Bounds on the magnetization curve of the spin-1/2 Heisenberg antiferromagnet on the pendant-spin pyrochlore lattice, J = (1, 1)

Spins 1/2 sit on the infinite pyrochlore lattice with one extra site hanging from every site. Its 3D cell has eight sites (A1 to A4, B1 to B4), and A2(0,−1,0) is A2 shifted by (0,−1,0) cells. Each cell's 16 bonds form two symmetry classes:
class 1, J₁ = 1: A1–A2, A1–A2(0,−1,0), A1–A3, A1–A3(−1,0,0), A1–A4, A1–A4(0,0,1), A2–A3, A2–A3(−1,1,0), A2–A4, A2–A4(0,1,1), A3–A4, A3–A4(1,0,1) (making a connected net)
class 2, J₂ = 1: A1–B3, A2–B2, A3–B4, A4–B1 (to the pendant sites, making dimers)
H = Σ J Sᵢ·Sⱼ − h Σ Sᶻᵢ counts each bond once, with ħ = 1. Bound the ground-state energy per site e at every h ≥ 0, and the field h* at which all spins become polarized.

Decimal bounds and ranges are rounded outwards (lower ends down, upper ends up). Gaps come from the rounded bounds.

Let c₁, c₂ be the mean of ⟨S·S⟩ over each class, and m that of ⟨Sᶻ⟩, which by site letter is m = (1/2)m(A) + (1/2)m(B). Then e = (3/2)c₁ + (1/2)c₂ − hm. A piece with total spin T has Tᶻ ≤ T, so any rising line under its levels, plotted against T, is an operator inequality in Tᶻ. Averaged over the piece's symmetry copies, it holds for these means in any state. S₁, S₂, … are a piece's spins as listed, and a sum of spins shares its letter with its quantum number.

The bond A1–A2 has levels −3/4, 1/4 at T = 0, 1, so c₁ ≥ max[−3/4, 2m(A) − 3/4].
The bond A1–B3 likewise gives c₂ ≥ max[−3/4, m(A) + m(B) − 3/4].
(a) On the triangle {A1, A2, A4}, T = S₁+S₂+S₃ gives S₁·S₂ + S₁·S₃ + S₂·S₃ = (1/2)T(T+1) − 9/8. Its lowest level for each T is −3/4, 3/4 at T = 1/2, 3/2, and Tᶻ averages to 3m(A). So
  3c₁ ≥ max[−3/4, (9/2)m(A) − 3/2].
(b) On the 5-site piece {A1, B3, A2, A3, A4}, K = S₃+S₄+S₅, L = S₂+K and T = S₁+L give 3S₁·L + S₃·S₄ + S₃·S₅ + S₄·S₅ = (3/2)T(T+1) − (3/2)L(L+1) + (1/2)K(K+1) − 9/4. Its lowest level for each T is −15/4, −15/4, 15/4 at T = 1/2, 3/2, 5/2, and Tᶻ averages to 4m(A) + m(B). So
  12c₁ + 3c₂ ≥ max[−15/4, 30m(A) + (15/2)m(B) − 15].

Minimizing e under these, with c₁ ≤ 1/4, c₂ ≤ 1/4, |m(A)| ≤ 1/2 and |m(B)| ≤ 1/2, gives a broken line:
h | optimal c₁, c₂ | optimal m(A), m(B) | e ≥
0 to 1/4 | −1/8, −3/4 | 1/4, −1/4 | −9/16
1/4 to 1 | −1/4, −1/4 | 1/6, 1/3 | −1/2 − (1/4)h
1 to 11/2 | −1/4, −1/12 | 1/6, 1/2 | −5/12 − (1/3)h
above 11/2 | 1/4, 1/4 | 1/2, 1/2 | 1/2 − (1/2)h
As e is concave in h, and its slope is at least −1/2, only the corners need proof, each by a positive combination of the inequalities:
  h = 0: e = (1/8)c₂ + (3/8)(4c₁ + c₂) ≥ −3/32 − 15/32 = −9/16
  h = 1/4: e = (1/8)(c₂ − m(A) − m(B)) + (3/8)(4c₁ + c₂) ≥ −3/32 − 15/32 = −9/16
  h = 1: e = (1/2)(c₂ − m(A) − m(B)) + (3/2)c₁ ≥ −3/8 − 3/8 = −3/4
  h = 11/2: e = (9/4)(−m(B)) + (1/2)(c₂ − m(A) − m(B)) + (3/4)(2c₁ − 3m(A)) ≥ −9/8 − 3/8 − 3/4 = −9/4

Trial states give upper bounds. In the cone state the spins have azimuth 0° at A1, 0° at A2, 180° at A3, 180° at A4, 0° at B1, 180° at B2, 180° at B3, 0° at B4 in every cell, and one polar angle θ. So e ≤ −(1/4) sin²θ + (1/2) cos²θ − (1/2)h cos θ, which is least at cos θ = (1/3)h, up to 1.
State 1 has each class-2 bond at its lowest level with T = Tᶻ = 0: c₁ = 0, c₂ = −3/4 and m = 0, so e ≤ −3/8.
State 2 has A1 and A2 down and the rest up: c₁ = −1/12, c₂ = 0 and m = 1/4, so e ≤ −1/8 − (1/4)h.
State 3 has A1 down and the rest up: c₁ = 0, c₂ = 1/8 and m = 3/8, so e ≤ 1/16 − (3/8)h.
State 4 has all spins up: c₁ = 1/4, c₂ = 1/4 and m = 1/2, so e ≤ 1/2 − (1/2)h.

The pieces are added one at a time below. Gaps are relative to 0.375, the size of the trial energy at h = 0. The last column is what the inequalities allow once e is at most the trial energy, before that is rounded.
h | e ≥ from bonds | with (a) | with (b) | e ≤ | gap | m over its saturated value
0 | −1.500 | −0.750 | −0.563 | −0.375 (state 1) | 50% | ≤ 0.69
1 | −1.500 | −0.750 | −0.750 | −0.375 (state 2) | 100% | ≤ 0.84
2 | −1.750 | −1.084 | −1.084 | −0.687 (state 3) | 106% | 0.14 to 0.90
3 | −2.000 | −1.417 | −1.417 | −1.062 (state 3) | 95% | 0.36 to 0.95
4 | −2.250 | −1.750 | −1.750 | −1.500 (state 4) | 67% | 0.50 to 1.00
5 | −2.500 | −2.084 | −2.084 | −2.000 (state 4) | 22% | 0.62 to 1.00

Above h = 11/2 the lower bound equals the polarized state's energy, so h* ≤ 11/2. The cone is lower than that state up to h = 3. Small tilts εu, with u = 8, −8, 0, 0, 0, 1, −1, 0 on A1, A2, A3, A4, B1, B2, B3, B4, do better. As Σ(uᵢ − uⱼ)² is 1024 and 162 by class, they change a cell's energy by ε²/2 times hΣSᵢuᵢ² − ΣJSᵢSⱼ(uᵢ − uⱼ)² = 65h − 593/2, which is negative for h < 593/130. So 4.561 ≤ h* ≤ 5.500.